An exotic atom with one τ⁻, one p̄, one π⁻ and one μ⁻ around a charge 8

One τ⁻, one p̄, one π⁻ and one μ⁻, with masses rounded to 17, 9, 4/3 and 1, move in the continuum around a fixed point charge, with Coulomb forces alone: H = Σ (pᵢ²/(2mᵢ) − 8/rᵢ) + Σ 1/rᵢⱼ. Bound the lowest energy E.

Final and intermediate bounds are rounded outwards (lower ones down, upper ones up). Gaps come from the printed bounds.

1. No repulsion. The 1s orbitals have exponents 136, 72, 32/3 and 8 and energies −544, −288, −128/3 and −32, so E ≥ −544 − 288 − 128/3 − 32 = −2720/3 ≥ −906.7.

2. Pair projections. By Cauchy–Schwarz, 1/rᵢⱼ is at least 1/⟨rᵢⱼ⟩ times the projector on both being in 1s. For 1s exponents a and b, ⟨r⟩ = 3/(2a) + 3/(2b) − (3a² + 7ab + 3b²)/(2(a + b)³). With lengths in units of 1/8:
τ⁻p̄: ⟨r⟩ = 3/34 + 3/18 − (3·17² + 7·17·9 + 3·9²)/(2·26³) ≤ 0.1929, and 8/0.1929 ≥ 41.47
τ⁻π⁻: ⟨r⟩ = 3/34 + 3/(8/3) − (3·17² + 7·17·(4/3) + 3·(4/3)²)/(2·(55/3)³) ≤ 1.130, and 8/1.130 ≥ 7.07
τ⁻μ⁻: ⟨r⟩ = 3/34 + 3/2 − (3·17² + 7·17 + 3·1²)/(2·18³) ≤ 1.504, and 8/1.504 ≥ 5.31
p̄π⁻: ⟨r⟩ = 3/18 + 3/(8/3) − (3·9² + 7·9·(4/3) + 3·(4/3)²)/(2·(31/3)³) ≤ 1.142, and 8/1.142 ≥ 7.00
p̄μ⁻: ⟨r⟩ = 3/18 + 3/2 − (3·9² + 7·9 + 3·1²)/(2·10³) ≤ 1.513, and 8/1.513 ≥ 5.28
π⁻μ⁻: ⟨r⟩ = 3/(8/3) + 3/2 − (3·(4/3)² + 7·(4/3) + 3·1²)/(2·(7/3)³) ≤ 1.930, and 8/1.930 ≥ 4.14
Leaving 1s costs at least 408 for τ⁻, 216 for p̄, 32 for π⁻ and 24 for μ⁻. The projectors commute, so it's enough to list the extra energy by how many of each species stay in 1s:
(1, 1, 1, 1): 41.47 + 7.07 + 5.31 + 7.00 + 5.28 + 4.14 = 70.27
(1, 1, 1, 0): 24 + 41.47 + 7.07 + 7.00 = 79.54
(1, 1, 0, 1): 32 + 41.47 + 5.31 + 5.28 = 84.06
(1, 1, 0, 0): 32 + 24 + 41.47 = 97.47
(1, 0, 1, 1): 216 + 7.07 + 5.31 + 4.14 = 232.52
(0, 1, 1, 1): 408 + 7.00 + 5.28 + 4.14 = 424.42
In all other cases the excitations alone cost more than the first row. The least is at (1, 1, 1, 1), so E ≥ −2720/3 + 70.27 ≥ −836.4.

3. A trial state. The orbital e^(−ar) has ⟨p²⟩ = a² and ⟨1/r⟩ = a, and repels e^(−br) by ab(a² + 3ab + b²)/(a + b)³. Use e^(−134r) for τ⁻, e^(−67r) for p̄, e^(−8r) for π⁻ and e^(−6r) for μ⁻.
τ⁻: 134²/34 − 8·134 ≤ −543.8
p̄: 67²/18 − 8·67 ≤ −286.6
π⁻: 8²/(8/3) − 8·8 = −40
μ⁻: 6²/2 − 8·6 = −30
τ⁻p̄: ⟨1/r⟩ = 134·67·(134² + 3·134·67 + 67²)/201³ ≤ 54.60
τ⁻π⁻: ⟨1/r⟩ = 134·8·(134² + 3·134·8 + 8²)/142³ ≤ 7.96
τ⁻μ⁻: ⟨1/r⟩ = 134·6·(134² + 3·134·6 + 6²)/140³ ≤ 5.98
p̄π⁻: ⟨1/r⟩ = 67·8·(67² + 3·67·8 + 8²)/75³ ≤ 7.83
p̄μ⁻: ⟨1/r⟩ = 67·6·(67² + 3·67·6 + 6²)/73³ ≤ 5.93
π⁻μ⁻: ⟨1/r⟩ = 8·6·(8² + 3·8·6 + 6²)/14³ ≤ 4.27
E ≤ −543.8 − 286.6 − 40 − 30 + 54.60 + 7.96 + 5.98 + 7.83 + 5.93 + 4.27 ≤ −813.8.

Result: −836.4 ≤ E ≤ −813.8. The gap is 24.3% of the trial energy's rise above step 1, 92.9. The trial orbitals correspond to charges of about 7.88 for τ⁻, 7.44 for p̄, 6.00 for π⁻ and 6.00 for μ⁻.

Second case. One τ⁻, one p̄, one π⁻ and one μ⁻, with masses rounded to 17, 9, 4/3 and 1, move in the continuum around a fixed point charge, with Coulomb forces alone: H = Σ (pᵢ²/(2mᵢ) − 12/rᵢ) + Σ 1/rᵢⱼ.

1. No repulsion. The 1s orbitals have exponents 204, 108, 16 and 12 and energies −1224, −648, −96 and −72, so E ≥ −1224 − 648 − 96 − 72 = −2040.

2. Pair projections. With lengths in units of 1/12:
τ⁻p̄: ⟨r⟩ = 3/34 + 3/18 − (3·17² + 7·17·9 + 3·9²)/(2·26³) ≤ 0.1929, and 12/0.1929 ≥ 62.20
τ⁻π⁻: ⟨r⟩ = 3/34 + 3/(8/3) − (3·17² + 7·17·(4/3) + 3·(4/3)²)/(2·(55/3)³) ≤ 1.130, and 12/1.130 ≥ 10.61
τ⁻μ⁻: ⟨r⟩ = 3/34 + 3/2 − (3·17² + 7·17 + 3·1²)/(2·18³) ≤ 1.504, and 12/1.504 ≥ 7.97
p̄π⁻: ⟨r⟩ = 3/18 + 3/(8/3) − (3·9² + 7·9·(4/3) + 3·(4/3)²)/(2·(31/3)³) ≤ 1.142, and 12/1.142 ≥ 10.50
p̄μ⁻: ⟨r⟩ = 3/18 + 3/2 − (3·9² + 7·9 + 3·1²)/(2·10³) ≤ 1.513, and 12/1.513 ≥ 7.93
π⁻μ⁻: ⟨r⟩ = 3/(8/3) + 3/2 − (3·(4/3)² + 7·(4/3) + 3·1²)/(2·(7/3)³) ≤ 1.930, and 12/1.930 ≥ 6.21
Leaving 1s costs at least 918 for τ⁻, 486 for p̄, 72 for π⁻ and 54 for μ⁻.
(1, 1, 1, 1): 62.20 + 10.61 + 7.97 + 10.50 + 7.93 + 6.21 = 105.42
(1, 1, 1, 0): 54 + 62.20 + 10.61 + 10.50 = 137.31
(1, 1, 0, 1): 72 + 62.20 + 7.97 + 7.93 = 150.1
(1, 0, 1, 1): 486 + 10.61 + 7.97 + 6.21 = 510.79
(0, 1, 1, 1): 918 + 10.50 + 7.93 + 6.21 = 942.64
In all other cases the excitations alone cost more than the first row. The least is at (1, 1, 1, 1), so E ≥ −2040 + 105.42 ≥ −1934.6.

3. A trial state. Use e^(−202r) for τ⁻, e^(−103r) for p̄, e^(−13r) for π⁻ and e^(−10r) for μ⁻.
τ⁻: 202²/34 − 12·202 ≤ −1223.8
p̄: 103²/18 − 12·103 ≤ −646.6
π⁻: 13²/(8/3) − 12·13 ≤ −92.6
μ⁻: 10²/2 − 12·10 = −70
τ⁻p̄: ⟨1/r⟩ = 202·103·(202² + 3·202·103 + 103²)/305³ ≤ 83.48
τ⁻π⁻: ⟨1/r⟩ = 202·13·(202² + 3·202·13 + 13²)/215³ ≤ 12.91
τ⁻μ⁻: ⟨1/r⟩ = 202·10·(202² + 3·202·10 + 10²)/212³ ≤ 9.96
p̄π⁻: ⟨1/r⟩ = 103·13·(103² + 3·103·13 + 13²)/116³ ≤ 12.70
p̄μ⁻: ⟨1/r⟩ = 103·10·(103² + 3·103·10 + 10²)/113³ ≤ 9.86
π⁻μ⁻: ⟨1/r⟩ = 13·10·(13² + 3·13·10 + 10²)/23³ ≤ 7.05
E ≤ −1223.8 − 646.6 − 92.6 − 70 + 83.48 + 12.91 + 9.96 + 12.70 + 9.86 + 7.05 ≤ −1897.0.

Result: −1934.6 ≤ E ≤ −1897.0. The gap is 26.3% of the trial energy's rise above step 1, 143. The trial orbitals correspond to charges of about 11.9 for τ⁻, 11.4 for p̄, 9.75 for π⁻ and 10.0 for μ⁻.

Third case. One τ⁻, one p̄, one π⁻ and one μ⁻, with masses rounded to 17, 9, 4/3 and 1, move in the continuum around a fixed point charge, with Coulomb forces alone: H = Σ (pᵢ²/(2mᵢ) − 20/rᵢ) + Σ 1/rᵢⱼ.

1. No repulsion. The 1s orbitals have exponents 340, 180, 80/3 and 20 and energies −3400, −1800, −800/3 and −200, so E ≥ −3400 − 1800 − 800/3 − 200 = −17000/3 ≥ −5666.7.

2. Pair projections. With lengths in units of 1/20:
τ⁻p̄: ⟨r⟩ = 3/34 + 3/18 − (3·17² + 7·17·9 + 3·9²)/(2·26³) ≤ 0.1929, and 20/0.1929 ≥ 103.68
τ⁻π⁻: ⟨r⟩ = 3/34 + 3/(8/3) − (3·17² + 7·17·(4/3) + 3·(4/3)²)/(2·(55/3)³) ≤ 1.130, and 20/1.130 ≥ 17.69
τ⁻μ⁻: ⟨r⟩ = 3/34 + 3/2 − (3·17² + 7·17 + 3·1²)/(2·18³) ≤ 1.504, and 20/1.504 ≥ 13.29
p̄π⁻: ⟨r⟩ = 3/18 + 3/(8/3) − (3·9² + 7·9·(4/3) + 3·(4/3)²)/(2·(31/3)³) ≤ 1.142, and 20/1.142 ≥ 17.51
p̄μ⁻: ⟨r⟩ = 3/18 + 3/2 − (3·9² + 7·9 + 3·1²)/(2·10³) ≤ 1.513, and 20/1.513 ≥ 13.21
π⁻μ⁻: ⟨r⟩ = 3/(8/3) + 3/2 − (3·(4/3)² + 7·(4/3) + 3·1²)/(2·(7/3)³) ≤ 1.930, and 20/1.930 ≥ 10.36
Leaving 1s costs at least 2550 for τ⁻, 1350 for p̄, 200 for π⁻ and 150 for μ⁻.
(1, 1, 1, 1): 103.68 + 17.69 + 13.29 + 17.51 + 13.21 + 10.36 = 175.74
(1, 1, 1, 0): 150 + 103.68 + 17.69 + 17.51 = 288.88
(1, 1, 0, 1): 200 + 103.68 + 13.29 + 13.21 = 330.18
(1, 0, 1, 1): 1350 + 17.69 + 13.29 + 10.36 = 1391.34
(0, 1, 1, 1): 2550 + 17.51 + 13.21 + 10.36 = 2591.08
In all other cases the excitations alone cost more than the first row. The least is at (1, 1, 1, 1), so E ≥ −17000/3 + 175.74 ≥ −5491.0.

3. A trial state. Use e^(−340r) for τ⁻, e^(−175r) for p̄, e^(−24r) for π⁻ and e^(−18r) for μ⁻.
τ⁻: 340²/34 − 20·340 = −3400
p̄: 175²/18 − 20·175 ≤ −1798.6
π⁻: 24²/(8/3) − 20·24 = −264
μ⁻: 18²/2 − 20·18 = −198
τ⁻p̄: ⟨1/r⟩ = 340·175·(340² + 3·340·175 + 175²)/515³ ≤ 141.46
τ⁻π⁻: ⟨1/r⟩ = 340·24·(340² + 3·340·24 + 24²)/364³ ≤ 23.80
τ⁻μ⁻: ⟨1/r⟩ = 340·18·(340² + 3·340·18 + 18²)/358³ ≤ 17.92
p̄π⁻: ⟨1/r⟩ = 175·24·(175² + 3·175·24 + 24²)/199³ ≤ 23.35
p̄μ⁻: ⟨1/r⟩ = 175·18·(175² + 3·175·18 + 18²)/193³ ≤ 17.71
π⁻μ⁻: ⟨1/r⟩ = 24·18·(24² + 3·24·18 + 18²)/42³ ≤ 12.81
E ≤ −3400 − 1798.6 − 264 − 198 + 141.46 + 23.80 + 17.92 + 23.35 + 17.71 + 12.81 ≤ −5423.5.

Result: −5491.0 ≤ E ≤ −5423.5. The gap is 27.8% of the trial energy's rise above step 1, 243.2. The trial orbitals correspond to charges of about 20.0 for τ⁻, 19.4 for p̄, 18.0 for π⁻ and 18.0 for μ⁻.